Envelope bounds from Coulomb and oscillator tangents

(a) A particle in three dimensions has H = −∇² + V with V = 8r + (1/2) ln r (ħ²/2m = 1). E(n, ℓ) is the level with n radial nodes and angular momentum ℓ. Enclose E(0, 1), E(0, 4) and E(2, 1).
(b) As in (a), with V = 8r + 8 ln r.

Bounds are rounded outwards (lower ones down, upper ones up). Percentage gaps come from the rounded numbers as printed.

(a) Here V′ = 8 + 1/(2r), and
  (r²V′)′ = 16r + 1/2 ≥ 0
  (V′/r)′ = −8/r² − 1/r³ ≤ 0
So V is convex in −1/r and concave in r². It lies above each tangent A − Z/r, with levels A − Z²/(2n + 2ℓ + 2)², and below each tangent B + ω²r², with levels B + ω(4n + 2ℓ + 3).

E(0, 1). The best Coulomb contact solves r³V′ = 8, near r = 0.980. At r = 1, Z = r²V′ = 17/2 and A = V + rV′ = 33/2, so E ≥ 33/2 − (17/8)² = 767/64 > 11.98. For the oscillator r³V′ = 25/2 near 1.14. At r = 6/5, ω² = V′/(2r) = 505/144 and B = V − rV′/2 = 91/20 + ln(6/5)/2, so E ≤ 91/20 + ln(6/5)/2 + 5√(505/144) < 14.01.

E(0, 4). The best Coulomb contact solves r³V′ = 50, near r = 1.82. At r = 9/5, Z = r²V′ = 1341/50 and A = V + rV′ = 293/10 + ln(9/5)/2, so E ≥ 293/10 + ln(9/5)/2 − (1341/500)² > 22.40. For the oscillator r³V′ = 121/2 near 1.94. At r = 2, ω² = V′/(2r) = 33/16 and B = V − rV′/2 = 31/4 + (1/2) ln 2, so E ≤ 31/4 + (1/2) ln 2 + 11√(33/16) < 23.90.

E(2, 1). The best Coulomb contact solves r³V′ = 32, near r = 1.57. At r = 3/2, Z = r²V′ = 75/4 and A = V + rV′ = 49/2 + ln(3/2)/2, so E ≥ 49/2 + ln(3/2)/2 − (75/32)² > 19.20. For the oscillator r³V′ = 169/2 near 2.17. At r = 2, ω² = V′/(2r) = 33/16 and B = V − rV′/2 = 31/4 + (1/2) ln 2, so E ≤ 31/4 + (1/2) ln 2 + 13√(33/16) < 26.77.

The bounds, and their gap as a share of the state's kinetic energy, are
level | lower | upper | numerical (uncertified) | kinetic energy (uncertified) | gap
E(0, 1) | 11.98 | 14.01 | 13.465 | 4.65 | 44%
E(0, 4) | 22.40 | 23.90 | 23.490 | 7.89 | 19%
E(2, 1) | 19.20 | 26.77 | 25.120 | 8.44 | 90%

(b) Here V′ = 8 + 8/r, and
  (r²V′)′ = 16r + 8 ≥ 0
  (V′/r)′ = −8/r² − 16/r³ ≤ 0
So V is convex in −1/r and concave in r².

E(0, 1). The best Coulomb contact solves r³V′ = 8, near r = 0.755. At r = 3/4, Z = r²V′ = 21/2 and A = V + rV′ = 20 + 8 ln(3/4), so E ≥ 20 + 8 ln(3/4) − (21/8)² > 10.8. For the oscillator r³V′ = 25/2 near 0.906. At r = 1, ω² = V′/(2r) = 8 and B = V − rV′/2 = 0, so E ≤ 5√8 = 10√2 < 14.2.

E(0, 4). The best Coulomb contact solves r³V′ = 50, near r = 1.56. At r = 3/2, Z = r²V′ = 30 and A = V + rV′ = 32 + 8 ln(3/2), so E ≥ 32 + 8 ln(3/2) − 3² = 23 + 8 ln(3/2) > 26.2. For the oscillator r³V′ = 121/2 near 1.68. At r = 5/3, ω² = V′/(2r) = 96/25 and B = V − rV′/2 = 8/3 + 8 ln(5/3), so E ≤ 8/3 + 8 ln(5/3) + 11√(96/25) < 28.4.

E(2, 1). The best Coulomb contact solves r³V′ = 32, near r = 1.31. At r = 4/3, Z = r²V′ = 224/9 and A = V + rV′ = 88/3 + 8 ln(4/3), so E ≥ 88/3 + 8 ln(4/3) − (28/9)² > 21.9. For the oscillator r³V′ = 169/2 near 1.91. At r = 2, ω² = V′/(2r) = 3 and B = V − rV′/2 = 4 + 8 ln 2, so E ≤ 4 + 8 ln 2 + 13√3 < 32.1.

The bounds, and their gap as a share of the state's kinetic energy, are
level | lower | upper | numerical (uncertified) | kinetic energy (uncertified) | gap
E(0, 1) | 10.8 | 14.2 | 12.75 | 7.48 | 45%
E(0, 4) | 26.2 | 28.4 | 27.57 | 10.6 | 21%
E(2, 1) | 21.9 | 32.1 | 28.89 | 11.1 | 92%